Four-photon Rabi model with a Kerr term: can a converged truncation be trusted?

A doublet (σz = ±1, σ₊ = σ₋† = |↑⟩⟨↓|) couples to an untruncated oscillator a. In units of a's quantum,
H = a†a + 0.5σz + 0.01a†²a² + 0.01(a⁴ + a†⁴)(σ₊ + σ₋).
Among the states that H connects to |1,↓⟩ (one quantum), the lowest level seems to settle when a few are kept. Is that plateau the sector's ground energy?

Bounds are rounded outwards (lower ones down, upper ones up).

a⁴σ₊ annihilates |1,↓⟩, and a†⁴σ₊ and a†⁴σ₋ alternately generate |1,↓⟩, |5,↑⟩, |9,↓⟩, |13,↑⟩, |17,↓⟩, …. In this chain d(n) = ⟨n|H|n⟩ and β(n) = ⟨n−1|H|n⟩², counting sites from 0.
|8j+1,↓⟩: d(2j) = (8j+1) − 0.5 + 0.01(8j+1)(8j) = 0.64j² + 8.08j + 0.5, β(2j) = 0.0001(8j+1)(8j)(8j−1)(8j−2).
|8j+5,↑⟩: d(2j+1) = (8j+5) + 0.5 + 0.01(8j+5)(8j+4) = 0.64j² + 8.72j + 5.7, β(2j+1) = 0.0001(8j+5)(8j+4)(8j+3)(8j+2).
Thus d = 0.5, 5.7, 9.22, 15.06, 19.22, 25.7, 30.5, 37.62, … and β = 0, 0.012, 0.3024, 1.716, 5.712, 14.364, 30.36, 57.0024, ….

Cut after sites 1, 2, 3, 4, 6 and 8, the chain gives the upper bounds 0.49769334, 0.49767787, 0.49767765, 0.49767765, 0.49767765 and 0.49767765.

Further along, a flat wave of alternating sign has about this energy:
n | (d(n) + d(n+1))/2 | β(n+1) | β(n+2) | mean d minus both √β
2 | 12.14 | 1.716 | 5.712 | 8.44
4 | 22.46 | 14.364 | 30.36 | 13.2
10 | 61.1 | 357.588 | 508.5024 | 19.6
20 | 151.1 | 4859.484 | 5859.9024 | 4.84
40 | 427.1 | 71454.636 | 78708.3024 | −121
100 | 2023.1 | 2650742.172 | 2757426.3024 | −1266
200 | 7243.1 | 41681356.332 | 42517572.3024 | −5734

Far out, d grows as 0.64j² and √β as 0.64j². Put the amplitudes 1, −1, … on the 4 sites from n = 2j, which have three links between them. The energy is (Σd − 2Σ√β)/4:
j | Σd | Σ√β ≥ | energy ≤
5 | 275.28 | 67.96 | 34.9
25 | 2534.48 | 1291.96 | −12.3
50 | 8238.48 | 4981.96 | −431.3
100 | 29246.48 | 19561.96 | −2469.3
500 | 658110.48 | 481801.96 | −76373.3
Its leading term is (0.64 − 6·0.64/4)j² ≈ −0.320j², which tends to −∞. So H has no lower bound in this sector, and 0.49767765 is not a ground-state energy.

Longer cuts give 0.4608921 after site 30, −135.68 after site 50 and −1003 after site 100.